Boundary terms in a cluster bound for the Hubbard model on the square lattice at n = 1

Spin-½ electrons move on an infinite two-dimensional lattice. The bond vectors, in the lattice basis, are (1,0), (0,1). Each site has four bonds.

  H = −Σ_bonds t T_ij + Σ_sites (U/2) q_i²,

with T_ij = Σ_σ (c†_iσ c_jσ + h.c.) and q_i = n_i − 1. Here t = 1 and U = 2. There is n = 1 electron per site, and e is the ground-state energy per site.

Take the cluster 00 01 02 10 11 12, with sites numbered 1 to 6 in that order. Sites are named by position, so 10 is the site at (1,0). Which equalities between the means of equivalent operators raise its lower bound on e most, starting from equal weights?

Bounds are rounded outwards (lower ones down, upper ones up). Gaps and percentages come from the printed numbers.

Averaging a ground state over the lattice's symmetries keeps its energy and gives equivalent terms equal means. So if a cluster operator h has the same total coefficient, for each type of term, as one cell of H, then e = ⟨h⟩, which is at least the lowest level λ of h over all sectors of particle number and Sᶻ. Particle–hole symmetry makes a chemical potential unnecessary. A cluster's means refer to the lowest state of h, or to a mixture if there are several. The cluster has the bonds 12 14 23 25 36 45 56. Equal weights give
  h = −(2/7)(T_12 + T_14 + T_23 + T_25 + T_36 + T_45 + T_56) + (1/6)(q_1² + q_2² + q_3² + q_4² + q_5² + q_6²),
and e ≥ −1.7364. The largest sector has 400 states. Some of the means that should agree are (uncertified)
  T_12 1.363, T_14 0.991, T_25 0.052.

Upper bounds come from trial states. Uncorrelated sites, filled at random so as to minimize just the on-site terms, have energy 0. A Hartree–Fock state in a doubled cell (local spins up to 0.19, hardly any net spin) gives e ≤ −1.1387. Separate strips holding 7/8 of the bonds, in matrix-product states of bond dimension 50, give e ≤ −1.0103. A gap is the distance from a lower bound to −1.1387, relative to the energy 1.1387 gained over the uncorrelated sites.

If operators F and G are equivalent in the lattice, a multiple of F − G may be added to h, and the best one forces ⟨F⟩ = ⟨G⟩. Below, operators are averaged over the permutations generated by (1 3)(4 6) and (1 4)(2 5)(3 6). We write S_i for the spin at i, P_ij = c†_i↑ c†_i↓ c_j↓ c_j↑ + h.c., Y_ij = Σ_σ (c†_iσ c_jσ + h.c.)(n_i,−σ − n_j,−σ)², S_ij = ½ c†_i σ c_j + h.c. (σ being the Pauli matrices) and R_kij = c†_k↑ c†_k↓ (c_i↓ c_j↑ + c_j↓ c_i↑) + h.c. For the five types of operator whose means disagree most, among simple ones on up to three orbitals, imposing just the most violated relation gives
  T_12 − T_25, with mean 1.311: e ≥ −1.6174;
  Y_12 − Y_25, with mean 0.998: e ≥ −1.6343;
  q_2² T_45 − q_1² T_25, with mean 0.562: e ≥ −1.6375;
  S_2·S_15 − S_1·S_24, with mean 0.284: e ≥ −1.6740;
  R_124 − R_215, with mean 0.270: e ≥ −1.6807.
Each step below makes such trials and keeps the best, reoptimizing all coefficients. An arrow is a translation, and ~ another symmetry.
step | F | G | their sites | ⟨F⟩, ⟨G⟩ before | both after | lower bound | its rise as a share of the starting gap
1 | T_12 | T_25 | 00 01 ~ 01 11 | 1.363, 0.052 | 0.902 | −1.6174 | 20%
2 | Y_14 | Y_12 | 00 10 ~ 00 01 | 0.999, 0.704 | 0.744 | −1.6025 | 2.5%
3 | q_2² | q_1² | 01 → 00 | 0.390, 0.314 | 0.363 | −1.5887 | 2.3%
4 | q_2² q_5² | q_1² q_2² | 01 11 ~ 00 01 | 0.184, 0.166 | 0.171 | −1.5870 | 0.3%
5 | q_2² S_1·S_4 | q_2² S_4·S_5 | 01 00 10 ~ 01 10 11 | −0.044, −0.054 | −0.049 | −1.5861 | 0.2%
6 | R_124 | R_215 | 00 01 10 ~ 01 00 11 | 0.229, 0.219 | 0.223 | −1.5857 | 0.1%
7 | q_1² S_2·S_5 | q_1² S_4·S_5 | 00 01 11 ~ 00 10 11 | −0.043, −0.050 | −0.046 | −1.5852 | 0.1%
8 | q_2 T_15 | q_1 T_24 | 01 00 11 ~ 00 01 10 | −0.218, −0.231 | −0.222 | −1.5848 | 0.1%
9 | P_12 | P_25 | 00 01 ~ 01 11 | 0.106, 0.102 | 0.105 | −1.5847 | 0.02%
10 | S_2·S_5 | S_1·S_2 | 01 11 ~ 00 01 | −0.161, −0.168 | −0.166 | −1.5845 | 0.03%

Steps 2, 4, 5, 6, 7, 8, 9 and 10 bring in operators that h did not contain. Rounded to three decimals, the final certificate adds to h
  0.167(T_12 − T_25) + 0.129(Y_14 − Y_12) + 0.3(q_2² − q_1²) + 0.167(q_2² q_5² − q_1² q_2²) + 0.274(q_2² S_1·S_4 − q_2² S_4·S_5) + 0.139(R_124 − R_215) + 0.144(q_1² S_2·S_5 − q_1² S_4·S_5) + 0.045(q_2 T_15 − q_1 T_24) + 0.11(P_12 − P_25) + 0.057(S_2·S_5 − S_1·S_2).
With 0, 1, 2, … electrons the lowest levels are about 1.00, −0.03, −0.91, −1.24, −1.49, −1.539, −1.584, −1.539, −1.49, −1.24, −0.91, −0.03, 1.00. The proved minimum gives e ≥ −1.5845.

Optimizing the weights of H's terms imposes 3 relations and gives −1.5970. Whole families, with X_ij = Σ_σ (c†_iσ c_jσ + h.c.)(n_i,−σ − ½), add to that:
family | more relations | lower bound | share of that gap closed
+ Y_ij | 2 | −1.5874 | 2.1%
+ q_i² q_j² | 2 | −1.5883 | 1.9%
+ q_k² S_i·S_j | 4 | −1.5946 | 0.5%
+ q_k² T_ij | 3 | −1.5956 | 0.3%
+ P_ij | 2 | −1.5959 | 0.2%
+ X_ij | 1 | −1.5962 | 0.2%
+ q_i q_j | 2 | −1.5964 | 0.1%
+ S_k·S_ij | 1 | −1.5965 | 0.1%
+ R_kij | 1 | −1.5966 | 0.1%
+ S_i·S_j | 2 | −1.5967 | 0.1%
+ the families on up to two orbitals together | 11 | −1.5854 | 2.5%
+ the families on up to three orbitals together | 21 | −1.5834 | 3.0%
The first eight families' largest mismatches at the optimized weights are Y_14 0.796 against Y_12 0.729; q_1² q_4² 0.190 against q_1² q_2² 0.163; q_2² S_1·S_4 −0.054 against q_2² S_4·S_5 −0.062; q_2² T_45 0.310 against q_1² T_25 0.288; P_14 0.113 against P_12 0.098; X_15 0.115 against X_24 0.099; q_1 q_2 −0.098 against q_1 q_4 −0.113; S_1·S_24 −0.051 against S_2·S_15 −0.067.
The family q_k T_ij, with one relation, gains next to nothing alone and has no row. The last row took 0.4 s from a warm start, and the ten chosen relations reach 99.3% of its gain over their starting point.

The gap 0.4447 of the best bound splits among the terms of H by the difference of their uncertified means:
term | coefficient per site | mean in the bound | in the best trial state | part of the gap
q_i² | 1 | 0.375 | 0.430 | 0.055
T_ij | −2 | 0.979 | 0.784 | 0.390

Result: −1.5834 ≤ e ≤ −1.1387, a gap of 39%. The lower bound comes from adding the families on up to three orbitals together, by a separate certificate that is not shown.